Three gravitating masses, 1, 1 and 12

In the 3D continuum (ħ = 1), three particles with masses 1, 1 and 12 have
H = p₁²/2 + p₂²/2 + p₃²/24 − 1/r₁₂ − 12/r₁₃ − 12/r₂₃.
E is the bottom of the spectrum at zero total momentum, with no exchange symmetry imposed.

Final and intermediate bounds are rounded outwards (lower ones down, upper ones up), with their coefficients rounded in the safe direction. Gaps come from the printed bounds.

1. Pairs. If the momentum k is conjugate to a separation r, then ak² − g/r is a hydrogen atom, so at least −g²/(4a). A sum of such terms is at least the sum of their minima. If each particle splits its kinetic energy equally among its pairs, they get a = 1/2, 13/48, 13/48, and E ≥ −(1/(1/2) + 2·144/(13/48))/4 = −6925/26 ≥ −266.4.

2. Pairs at zero total momentum. Each of these momenta is conjugate to its pair's separation, and is squared using p₁ + p₂ + p₃ = 0:
k₁₂ = p₁/2 − p₂/2, k₁₂² = p₁²/2 + p₂²/2 − p₃²/4
k₁₃ = 0.946p₁ − 0.054p₃, k₁₃² = 0.946p₁² − 0.051084p₂² + 0.054p₃²
k₂₃ = 0.946p₂ − 0.054p₃, k₂₃² = −0.051084p₁² + 0.946p₂² + 0.054p₃²
The kinetic energy is at least 0.0603k₁₂² + 0.525k₁₃² + 0.525k₂₃², term by term:
p₁²: (1/2)·0.0603 + 0.946·0.525 − 0.051084·0.525 ≤ 1/2
p₂²: (1/2)·0.0603 − 0.051084·0.525 + 0.946·0.525 ≤ 1/2
p₃²: −(1/4)·0.0603 + 0.054·0.525 + 0.054·0.525 ≤ 1/24
So E ≥ −(1/0.0603 + 2·144/0.525)/4 ≥ −141.3.

3. Local energy. The positive ψ = exp(−r₁₂/2 − 144r₁₃/13 − 144r₂₃/13) cancels every 1/r, and by Barta's inequality E is at least the least value of
Hψ/ψ = −1/4 − 864/13 − 864/13 − (72/13)·cos θ₁ − (72/13)·cos θ₂ − (1728/169)·cos θ₃,
where θᵢ is the triangle's angle at i. With unit vectors eᵢ along the opposite sides, taken round the triangle, Σ wᵢ cos θᵢ = w₁w₂w₃(Σ 1/wᵢ² − |Σ eᵢ/wᵢ|²)/2. Dropping the square leaves ((1728/169)·(72/13)/(72/13) + (1728/169)·(72/13)/(72/13) + (72/13)·(72/13)/(1728/169))/2 = 3963/338. So E ≥ −144.9.

4. A trial state. Any state's mean energy bounds E from above. Put r₁₂ = x + y, r₁₃ = x + z, r₂₃ = y + z, with volume r₁₂r₁₃r₂₃ dx dy dz. For the weight exp(−αx − βy − γz), let Π = αβγ. In units of 1/Π³, the overlap (the integral of 1) is 2(α + β + γ)(αβ + αγ + βγ) − 4Π, and the integral of 1/r₁₂ is 2α²β² + (α + β + γ)Π. By parts, ψ = e^(−F) has ⟨p²⟩ = ⟨∇²F⟩/2. Take ψ = exp(−r₁₂/2 − 5r₁₃ − 5r₂₃).
ψ² has (α, β, γ) = (11, 11, 20), Π = 2420 and overlap 2·42·561 − 4·2420 = 37444. 1/r₁₂ gives 2·121² + 101640 = 130922, 1/r₁₃ gives 2·220² + 101640 = 198440 and 1/r₂₃ gives 2·220² + 101640 = 198440.
Then p₁² gives (1/2)·130922 + 5·198440 = 1057661, p₂² gives (1/2)·130922 + 5·198440 = 1057661 and p₃² gives 5·198440 + 5·198440 = 1984400. The kinetic energy is (1/2)·1057661 + (1/2)·1057661 + (1/24)·1984400 = 3421033/3 and the net attraction is 130922 + 12·198440 + 12·198440 = 4893482.
Multiplying the exponents by λ gives ⟨H⟩ ≤ 30.455λ² − 130.68λ. At λ ≈ 2.145, E ≤ −130.68²/(4·30.455) ≤ −140.1.

Result: −141.3 ≤ E ≤ −140.1. Relative to the trial state's total binding, 140.1, the gaps are 90.1% (equal shares), 0.86% (tuned shares) and 3.4% (local energy). A large basis gives −140.3 (uncertified), 1 above the lower bound and 0.2 below the upper.

Since ⟨k²⟩ ≥ ⟨1/r⟩², step 2 also shows that the true ground state has Σ a(⟨1/r⟩ − g/(2a))² ≤ 141.3 − 140.1 = 1.2. Hence
⟨1/r₁₂⟩ lies within √(1.2/0.0603) of 1/(2·0.0603), so between 3.83 and 12.76; the trial state has 7.50.
⟨1/r₁₃⟩ lies within √(1.2/0.525) of 12/(2·0.525), so between 9.9 and 13.0; the trial state has 11.4.
⟨1/r₂₃⟩ lies within √(1.2/0.525) of 12/(2·0.525), so between 9.9 and 13.0; the trial state has 11.4.

Second case. Three particles with masses 1, 1 and 12 have
H = p₁²/2 + p₂²/2 + p₃²/24 − 1/r₁₂ − 1/r₁₃ − 1/r₂₃.

1. Pairs. If each particle splits its kinetic energy equally among its pairs, they get a = 1/2, 13/48, 13/48, and E ≥ −(1/(1/2) + 2/(13/48))/4 = −61/26 ≥ −2.347.

2. Pairs at zero total momentum.
k₁₂ = p₁/2 − p₂/2, k₁₂² = p₁²/2 + p₂²/2 − p₃²/4
k₁₃ = 0.8p₁ − p₃/5, k₁₃² = 0.8p₁² − 0.16p₂² + p₃²/5
k₂₃ = 0.8p₂ − p₃/5, k₂₃² = −0.16p₁² + 0.8p₂² + p₃²/5
The kinetic energy is at least 0.482k₁₂² + 0.404k₁₃² + 0.404k₂₃², term by term:
p₁²: (1/2)·0.482 + 0.8·0.404 − 0.16·0.404 ≤ 1/2
p₂²: (1/2)·0.482 − 0.16·0.404 + 0.8·0.404 ≤ 1/2
p₃²: −(1/4)·0.482 + 0.2·0.404 + 0.2·0.404 ≤ 1/24
So E ≥ −(1/0.482 + 2/0.404)/4 ≥ −1.757.

3. Local energy. The positive ψ = exp(−r₁₂/2 − 12r₁₃/13 − 12r₂₃/13) cancels every 1/r, and by Barta's inequality E is at least the least value of
Hψ/ψ = −1/4 − 6/13 − 6/13 − (6/13)·cos θ₁ − (6/13)·cos θ₂ − (12/169)·cos θ₃,
where θᵢ is the triangle's angle at i. With unit vectors eᵢ along the opposite sides, taken round the triangle, Σ wᵢ cos θᵢ = w₁w₂w₃(Σ 1/wᵢ² − |Σ eᵢ/wᵢ|²)/2. Here that vector's length is at least 169/12 − 13/6 − 13/6 ≥ 0, so the cosine terms are largest on a line with particle 3 in the middle, where they give 6/13 + 6/13 − 12/169 = 144/169. So E ≥ −2.026.

4. A trial state. Take ψ = exp(−r₁₂/2 − 3r₁₃/2 − 3r₂₃/2).
ψ² has (α, β, γ) = (4, 4, 6), Π = 96 and overlap 2·14·64 − 4·96 = 1408. 1/r₁₂ gives 2·16² + 1344 = 1856, 1/r₁₃ gives 2·24² + 1344 = 2496 and 1/r₂₃ gives 2·24² + 1344 = 2496.
Then p₁² gives (1/2)·1856 + (3/2)·2496 = 4672, p₂² gives (1/2)·1856 + (3/2)·2496 = 4672 and p₃² gives (3/2)·2496 + (3/2)·2496 = 7488. The kinetic energy is (1/2)·4672 + (1/2)·4672 + (1/24)·7488 = 4984 and the net attraction is 1856 + 2496 + 2496 = 6848.
Multiplying the exponents by λ gives ⟨H⟩ ≤ 3.5398λ² − 4.8636λ. At λ ≈ 0.6870, E ≤ −4.8636²/(4·3.5398) ≤ −1.670.

Result: −1.757 ≤ E ≤ −1.670. Relative to the trial state's total binding, 1.670, the gaps are 40.5% (equal shares), 5.2% (tuned shares) and 21.3% (local energy). A large basis gives −1.676 (uncertified).

In the trial state at λ = 0.6870, ⟨p₁²⟩ ≈ 1.5661, ⟨p₂²⟩ ≈ 1.5661 and ⟨p₃²⟩ ≈ 2.5100. The pair terms of step 2 then average:
12: 0.482·0.93860 − 0.90559 ≈ −0.453, against the minimum −0.519
13: 0.404·1.5043 − 1.2179 ≈ −0.610, against the minimum −0.619
23: 0.404·1.5043 − 1.2179 ≈ −0.610, against the minimum −0.619